Hydrogen in a spherical cavity: local-energy bounds

In atomic units, H = −½∇² − 1/r acts in the 3D continuum region r < 5, with ψ = 0 at r = 5. Bound E, the second level with ℓ = 1, from both sides. Levels are counted within that sector.

Bounds, including intermediate ones, are rounded outwards (lower ones down, upper ones up). Gaps and shortfalls come from the printed numbers.

Removing the wall at r = 5 lowers every level, to the Coulomb level n = 1 + 2 = 3, so E ≥ −1²/(2·3²) ≥ −0.05556. A share 0.32 of the kinetic energy holds −1/r above its level n = 2, −0.125/0.32. The other 0.68 sees the empty cavity, whose second level exceeds 1.193, so E ≥ 0.68·1.193 − 0.125/0.32 ≥ 0.4206. The tangent 1/r ≤ (27/32)/r² + 8/27 turns the empty cavity's Bessel order 3/2 into 3/4. That function's second positive zero exceeds 6.652, so E ≥ 6.652²/50 − 8/27 ≥ 0.5886.

Put r = 5x and write the radial function as r f(x). On 0 < x < 1,
  Hf = [−x f″ − 4f′ − 10f]/(50x).
The boundary condition is f(1) = 0. Any such f with one simple node and a bounded local energy e = Hf/f is the second eigenfunction of H − e, with eigenvalue 0, so E lies between the extremes of e. The node is put at x = 8/15. For e to stay finite, f needs f′(0) = −(5/2)f(0) (the cusp), f″(1) = −4f′(1) and f″(8/15) = −(15/2)f′(8/15).

Degree 5 allows:
  f = (1 − x)(8 − 15x)(17408 + 6528x − 41130x² + 20575x³) = 139264 − 348160x − 218064x² + 1208510x³ − 1090175x⁴ + 308625x⁵,
  f′ = −348160 − 436128x + 3625530x² − 4360700x³ + 1543125x⁴,
  f″ = −436128 + 7251060x − 13082100x² + 6172500x³,
  50x·Hf = 5662240x − 19572540x² + 18439800x³ − 1443250x⁴ − 3086250x⁵,
  e = (70778 − 41170x − 20575x²)/(87040 + 32640x − 205650x² + 102875x³).
Expand both polynomials in x^j(1 − x)^(3 − j):
j | numerator | denominator | ratio
0 | 70778 | 87040 | 0.813
1 | 171164 | 293760 | 0.583
2 | 109419 | 120750 | 0.906
3 | 9033 | 16905 | 0.534
The denominators are positive, so f has no other zero and e is a weighted mean of the ratios. Rows 3 and 2, rounded outwards, prove 0.534 ≤ E ≤ 0.907. Subdivision sharpens that to 0.534 ≤ E ≤ 0.814, with e least at x = 1.

Degree 7 does better:
  f = (1 − x)(8 − 15x)(4608 + 1728x − 8590x² − 1780x³ + 7890x⁴ − 2925x⁵) = 36864 − 92160x − 39344x² + 209250x³ − 24790x⁴ − 231570x⁵ + 185625x⁶ − 43875x⁷,
  f′ = −92160 − 78688x + 627750x² − 99160x³ − 1157850x⁴ + 1113750x⁵ − 307125x⁶,
  f″ = −78688 + 1255500x − 297480x² − 4631400x³ + 5568750x⁴ − 1842750x⁵,
  50x·Hf = 1315040x − 3373060x² − 1398380x³ + 9510700x⁴ − 7708050x⁵ + 1215000x⁶ + 438750x⁷,
  e = (16438 + 5096x − 33650x² + 12585x³ + 2925x⁴)/(23040 + 8640x − 42950x² − 8900x³ + 39450x⁴ − 14625x⁵).
Expand both polynomials in x^j(1 − x)^(5 − j):
j | numerator | denominator | ratio
0 | 16438 | 23040 | 0.7135
1 | 87286 | 123840 | 0.7048
2 | 151114 | 222010 | 0.6807
3 | 106591 | 144490 | 0.7377
4 | 29719 | 42560 | 0.6983
5 | 3394 | 4655 | 0.7291
Rows 2 and 3, rounded outwards, prove 0.6806 ≤ E ≤ 0.7378. Subdivision sharpens that to 0.7013 ≤ E ≤ 0.7292, with e least near x = 0.35.

The next level in the sector is Δ ≈ 1.12 higher. Polynomials that share a numerical solution's node, near x = 0.5320, are fitted to flatten e about its energy. Checked exactly, they give:
degree | lower | upper | gap/Δ | seconds
7 | 0.7027 | 0.7122 | 0.0085 | 0.01
9 | 0.70757 | 0.70788 | 2.8e-4 | 0.02
11 | 0.7077152 | 0.7077219 | 6.0e-6 | 0.03
13 | 0.707718369 | 0.707718466 | 8.7e-8 | 0.04

At E ≈ 0.7077 the eigenfunction's series begins 1 − 2.5x − 1.04x² + 5.49x³ − 0.649x⁴ − 4.70x⁵, and f/36864 begins 1 − 2.5x − 1.07x² + 5.68x³ − 0.672x⁴ − 6.28x⁵. The printed f of degree 7 has ⟨r⟩ ≈ 2.675, against 2.679 for the eigenfunction (both uncertified). Its bounds are 0.025 Δ apart, while its mean energy is only 9.8e-6 Δ below E (from unrounded values). With the node held at 8/15, the fit of degree 13 gives only 0.700 ≤ E ≤ 0.715, a gap of 0.013 Δ. The comparison bounds fall short of the best upper bound by 0.68 Δ (free atom), 0.26 Δ (shared kinetic energy) and 0.11 Δ (inverse-square tangent).

Local-energy bounds on the same level with ∂ψ/∂r = −σψ at r = 5:
σ | lower | upper
0 | 0.2597 | 0.2598
0.2 | 0.3065 | 0.3066
2 | 0.5458 | 0.5459
∞ (ψ = 0) | 0.7077 | 0.7078